Density-matrix bounds for the guanidinium ion (CH₆N₃⁺) as its C–N bonds stretch, (8e, 8o)

The model geometry is planar D3h, with these bond lengths in Å: each C–N 1.33; N1–H1, N1–H2, N2–H3, N2–H4, N3–H5, N3–H6 1.01. Angle: H1–N1–C 121°. From there C–N1, C–N2 and C–N3 are set to r = 1.1, 1.33, 1.6, 1.9, 2.3, 2.7 and 3.3 Å, the pieces moving rigidly. At each point H is the Coulomb Hamiltonian of 8 electrons in the 8 natural orbitals of a ¹A₁ CASSCF/6-31G solution, with 12 inner orbitals (6 a₁, 1 a₂, 1 b₁, 4 b₂) kept full. This finite model is defined by its integrals in double precision, and its lower bounds say nothing about the continuum.

Orbitals at 1.33 Å (C2v labels; main atomic weights):
1 (a₁): σ(C–N2, C–N3); N2/N3 2p 44%, C 2s 39%
2 (b₂): σ(C–N2, C–N3); N2/N3 2p 45%, C 2p 43%
3 (a₁): σ(C–N1); N1 2p 42%, C 2p 38%
4 (b₁): π(C–N1); N1 2p 81%, C 2p 17%
5 (b₁): π*(C–N); C 2p 49%, N2/N3 2p 16%, non-valence 20%
6 (a₁): σ*(C–N1); C 2s 30%, N1 2p 28%, C 2p 23%
7 (a₁): σ*(C–N2, C–N3); N2/N3 2p 28%, C 2p 27%, C 2s 24%
8 (b₂): σ*(C–N2, C–N3); C 2p 49%, N2/N3 2p 29%

E(r) is H's lowest singlet eigenvalue, in millihartree (mEh) from −204.446 hartree. The correlation energy will mean its depth below the restricted Hartree–Fock solution of H that is reached from Φ, the closed-shell determinant of these orbitals with most weight in that state. How do the lower bounds hold up along this path, and do MP2 or coupled cluster fall below them?

Energy bounds are rounded outwards (lower ones down, upper ones up), and MP2, CCSD and CCSD(T) energies towards E. The bounds' gaps, and the percentages that follow, come from the printed numbers.

⟨H⟩ is linear in the one- and two-electron density matrices (the moments), so its minimum under conditions that every state obeys is a lower bound, here certified in interval arithmetic. The minimizing moments are called the optimum. With annihilators a, occupations n = a†a and their total N, ⟨B†B⟩ ≥ 0 for any linear combination B of monomials aa (D), a†a† (Q) or a†a (G). For aaa (T1) or a†aa (T2), the three-electron terms cancel in ⟨B†B + BB†⟩ ≥ 0. The moments are spin-invariant, and obey the sum rules ⟨X(N − 8)⟩ = ⟨XS_z⟩ = 0 for X = 1 or a†a.

Full CI gives the trial state Ψ (¹A₁), which is numerically exact, so the gaps below are the lower bounds' own slack.
r | natural occupations | weight of Φ | correlation energy | E ≤
1.1 Å | 2.00 1.99 1.99 1.98 0.02 0.01 0.01 0.00 | 0.98 | 51.6 | 271.509
1.33 Å | 1.99 1.99 1.98 1.97 0.03 0.02 0.01 0.01 | 0.96 | 79.8 | −80.690
1.6 Å | 1.97 1.96 1.95 1.95 0.05 0.05 0.04 0.03 | 0.92 | 126 | 48.544
1.9 Å | 1.94 1.89 1.88 1.86 0.14 0.14 0.07 0.07 | 0.80 | 186 | 282.23
2.3 Å | 1.92 1.85 1.49 1.42 0.58 0.52 0.11 0.10 | 0.46 | 288 | 477.62
2.7 Å | 1.95 1.91 1.14 1.09 0.91 0.86 0.09 0.05 | 0.29 | 471 | 538.75
3.3 Å | 2.00 1.91 1.04 1.01 0.99 0.96 0.05 0.05 | 0.25 | 531 | 577.22

Lower bounds, with each gap as a share of the correlation energy:
r | DQ | DQG | DQG+T1 | DQG+T1+T2
1.1 Å | 130.4 (273%) | 264.09 (14%) | 270.194 (2.5%) | 271.451 (0.11%)
1.33 Å | −334 (317%) | −92.33 (15%) | −83.03 (2.9%) | −80.897 (0.26%)
1.6 Å | −488 (426%) | 26.4 (18%) | 42.25 (5.0%) | 47.583 (0.76%)
1.9 Å | −1059 (721%) | 238.3 (24%) | 263.33 (10%) | 277.31 (2.6%)
2.3 Å | −1329 (627%) | 406.6 (25%) | 431.8 (16%) | 460.08 (6.1%)
2.7 Å | −1403 (412%) | 489.7 (10%) | 507.4 (6.7%) | 530.78 (1.7%)
3.3 Å | −1789 (446%) | 536.4 (7.7%) | 545.9 (5.9%) | 558.64 (3.5%)
mean seconds | 0.05 | 0.09 | 0.2 | 1.3

Next is the DQG optimum, uncertified. An eigenvalue is the least value of a condition's mean square over B with coefficients of norm 1 (– if above −10⁻⁵). At 2.3 Å, 2.7 Å and 3.3 Å another singlet is so close that the optimum may resemble a mixture of states.
r | DQG gap | largest difference from Ψ's occupations | T1 eigenvalue | T2 eigenvalue | gap closed by T1
1.1 Å | 7.419 | 0.0021 | −0.0023 | −0.0042 | 82%
1.33 Å | 11.64 | 0.0049 | −0.0058 | −0.0094 | 80%
1.6 Å | 22.144 | 0.014 | −0.015 | −0.023 | 72%
1.9 Å | 43.93 | 0.053 | −0.032 | −0.048 | 57%
2.3 Å | 71.02 | 0.16 | −0.055 | −0.097 | 35%
2.7 Å | 49.05 | 0.42 | −0.074 | −0.11 | 36%
3.3 Å | 40.82 | 0.36 | −0.076 | −0.13 | 23%

At 1.33 Å, Ψ has the leading weights |22220000⟩ 0.964, |22111100⟩ 0.0083, |22202000⟩ 0.0076 (digits are occupations of that point's natural orbitals, in order). The DQG optimum violates T1, for example on orbitals 2 [σ(C–N2, C–N3)], 3 [σ(C–N1)], 6 [σ*(C–N1)] and 7, 8 [σ*(C–N2, C–N3)]. Take B₁ = a₇↑a₆↑a₂↑ and B₂ = a₈↑a₆↑a₃↑ (braces are anticommutators).
rounded mean of | Ψ | DQG
{B₁†, B₁} = n₂↑n₆↑n₇↑ + (1−n₂↑)(1−n₆↑)(1−n₇↑) = 1 − n₂↑ − n₆↑ − n₇↑ + n₂↑n₆↑ + n₂↑n₇↑ + n₆↑n₇↑ | 0.0046 | 0.0038
{B₂†, B₂} = n₃↑n₆↑n₈↑ + (1−n₃↑)(1−n₆↑)(1−n₈↑) | 0.0015 | 0.0000
{B₁†, B₂} = [n₆↑ + (1−n₆↑)]a†₂↑a†₇↑a₈↑a₃↑ = a†₂↑a†₇↑a₈↑a₃↑ | 0.0021 | 0.0029
In the last column B₂ has a mean square of about zero, which by Cauchy–Schwarz leaves no room for such a cross term. For B = B₁ − B₂, ⟨B†B + BB†⟩ = 0.0038 + 0.0000 − 2×0.0029 = −0.0020, against 0.0019 in Ψ. Alone, this 2×2 block gives E ≥ −92.08, closing 2.1% of the gap.

That optimum also violates T2, for example on orbitals 3 [σ(C–N1)], 4 [π(C–N1)], 5 [π*(C–N)], 6 [σ*(C–N1)] and 8 [σ*(C–N2, C–N3)]. Take B₁ = a†₈↓a₅↑a₃↑ and B₂ = a†₈↓a₆↑a₄↑.
rounded mean of | Ψ | DQG
{B₁†, B₁} = n₃↑n₅↑(1−n₈↓) + (1−n₃↑)(1−n₅↑)n₈↓ = n₈↓ + n₃↑n₅↑ − n₃↑n₈↓ − n₅↑n₈↓ | 0.0114 | 0.0149
{B₂†, B₂} = n₄↑n₆↑(1−n₈↓) + (1−n₄↑)(1−n₆↑)n₈↓ | 0.0077 | 0.0030
{B₁†, B₂} = [(1−n₈↓) + n₈↓]a†₃↑a†₅↑a₆↑a₄↑ = a†₃↑a†₅↑a₆↑a₄↑ | −0.0081 | −0.0087
In the last column the cross term's size exceeds the Cauchy–Schwarz limit √(0.0149×0.0030) = 0.0067. For B = B₁ + 2B₂, ⟨B†B + BB†⟩ = 0.0149 + 4×0.0030 − 4×0.0087 = −0.0079, against 0.0098 in Ψ. Alone, this 2×2 block gives E ≥ −92.21, closing 1.0% of the gap.

At 2.3 Å, where the DQG gap is largest in mEh, Ψ has the leading weights |22220000⟩ 0.461, |22202000⟩ 0.166, |22020200⟩ 0.133. The DQG optimum violates T1, for example on orbitals 3 [σ(C–N2, C–N3)] and 6, 7 [σ*(C–N2, C–N3)]. Take B₁ = a₇↑a₆↓a₃↑ and B₂ = a₇↑a₆↑a₃↓.
rounded mean of | Ψ | DQG
{B₁†, B₁} = n₃↑n₆↓n₇↑ + (1−n₃↑)(1−n₆↓)(1−n₇↑) = 1 − n₃↑ − n₆↓ − n₇↑ + n₃↑n₆↓ + n₃↑n₇↑ + n₆↓n₇↑ | 0.019 | 0.019
{B₂†, B₂} = n₃↓n₆↑n₇↑ + (1−n₃↓)(1−n₆↑)(1−n₇↑) | 0.014 | −0.006
{B₁†, B₂} = [n₇↑ + (1−n₇↑)]a†₃↑a†₆↓a₆↑a₃↓ = a†₃↑a†₆↓a₆↑a₃↓ | 0.011 | 0.030
The last column's −0.006 for B₂ is already impossible, and the cross term makes it worse. For B = B₁ − B₂, ⟨B†B + BB†⟩ = 0.019 − 0.006 − 2×0.030 = −0.047, against 0.011 in Ψ. Alone, this 2×2 block gives E ≥ 407.5, closing 1.3% of the gap.

That optimum also violates T2, for example on orbitals 4 [π(C–N1)], 5 [π*(C–N1)] and 6 [σ*(C–N2, C–N3)]. For B = a†₆↓a₅↑a₄↑, {B†, B} = n₄↑n₅↑(1−n₆↓) + (1−n₄↑)(1−n₅↑)n₆↓ = n₆↓ + n₄↑n₅↑ − n₄↑n₆↓ − n₅↑n₆↓ has the mean 0.011 in Ψ, but −0.034 in that optimum. Alone, this inequality gives E ≥ 407.0, closing 0.6% of the gap.

At 3.3 Å, Ψ has the leading weights |22220000⟩ 0.249, |22202000⟩ 0.244, |22020200⟩ 0.232. The DQG optimum violates T1, for example on orbitals 3 [π(C–N1)] and 4, 5 [nonbonding]. Take B₁ = a₄↑a₃↓a₃↑ and B₂ = a₅↓a₅↑a₄↑.
rounded mean of | Ψ | DQG
{B₁†, B₁} = n₃↑n₃↓n₄↑ + (1−n₃↑)(1−n₃↓)(1−n₄↑) = 1 − n₃↑ − n₃↓ − n₄↑ + n₃↑n₃↓ + n₃↑n₄↑ + n₃↓n₄↑ | 0.499 | 0.359
{B₂†, B₂} = n₄↑n₅↑n₅↓ + (1−n₄↑)(1−n₅↑)(1−n₅↓) | 0.000 | −0.006
{B₁†, B₂} = [n₄↑ + (1−n₄↑)]a†₃↑a†₃↓a₅↓a₅↑ = a†₃↑a†₃↓a₅↓a₅↑ | 0.000 | −0.131
The last column's −0.006 for B₂ is already impossible, and the cross term makes it worse. For B = B₁ + 2B₂, ⟨B†B + BB†⟩ = 0.359 − 4×0.006 − 4×0.131 = −0.189, against 0.499 in Ψ. Alone, this 2×2 block gains next to nothing.

MP2, CCSD (iterated from the CISD amplitudes) and CCSD(T) are floating-point values for the same H, on the restricted Hartree–Fock solution that Φ relaxes to. A value below a lower bound is marked with the first rung that shows it. A ? means that the printed bounds do not decide. Unmarked values lie above E.
r | HOMO–LUMO gap (hartree) | MP2 | CCSD | CCSD(T)
1.1 Å | 1.21 | 281.6 | 271.615 | 271.543
1.33 Å | 0.94 | −63.9 | −80.17 | −80.532
1.6 Å | 0.67 | 78.1 | 51.4 | 49.21
1.9 Å | 0.48 | 349.2 | 294.6 | 284.20
2.3 Å | 0.32 | 642.6 | 533.8 | 442.6 < DQG+T1+T2
2.7 Å | 0.15 | 671.6 | 543.7 | 511.4 < DQG+T1+T2
3.3 Å | 0.09 | 564.8 ? | 577.87 | 576.05 ?
CCSD(T) is below this H's exact energy at 2.3 Å and 2.7 Å, at 2.7 Å by at least 530.78 − 511.4 = 19.38 mEh (4.1% of the correlation energy).

One point's lower bound and another's upper bound enclose E(3.3 Å) − E(1.33 Å), which the trial energies put at 657.91.
conditions | at least | at most | width over that
DQG | 536.4 − (−80.690) = 617.09 | 577.22 − (−92.33) = 669.55 | 8.0%
DQG+T1 | 545.9 − (−80.690) = 626.59 | 577.22 − (−83.03) = 660.25 | 5.1%
DQG+T1+T2 | 558.64 − (−80.690) = 639.33 | 577.22 − (−80.897) = 658.117 | 2.9%
DQG proves that 1.33 Å is the lowest of these points in this orbital space, whereas DQ cannot rule out 1.6 Å, 1.9 Å, 2.3 Å, 2.7 Å or 3.3 Å.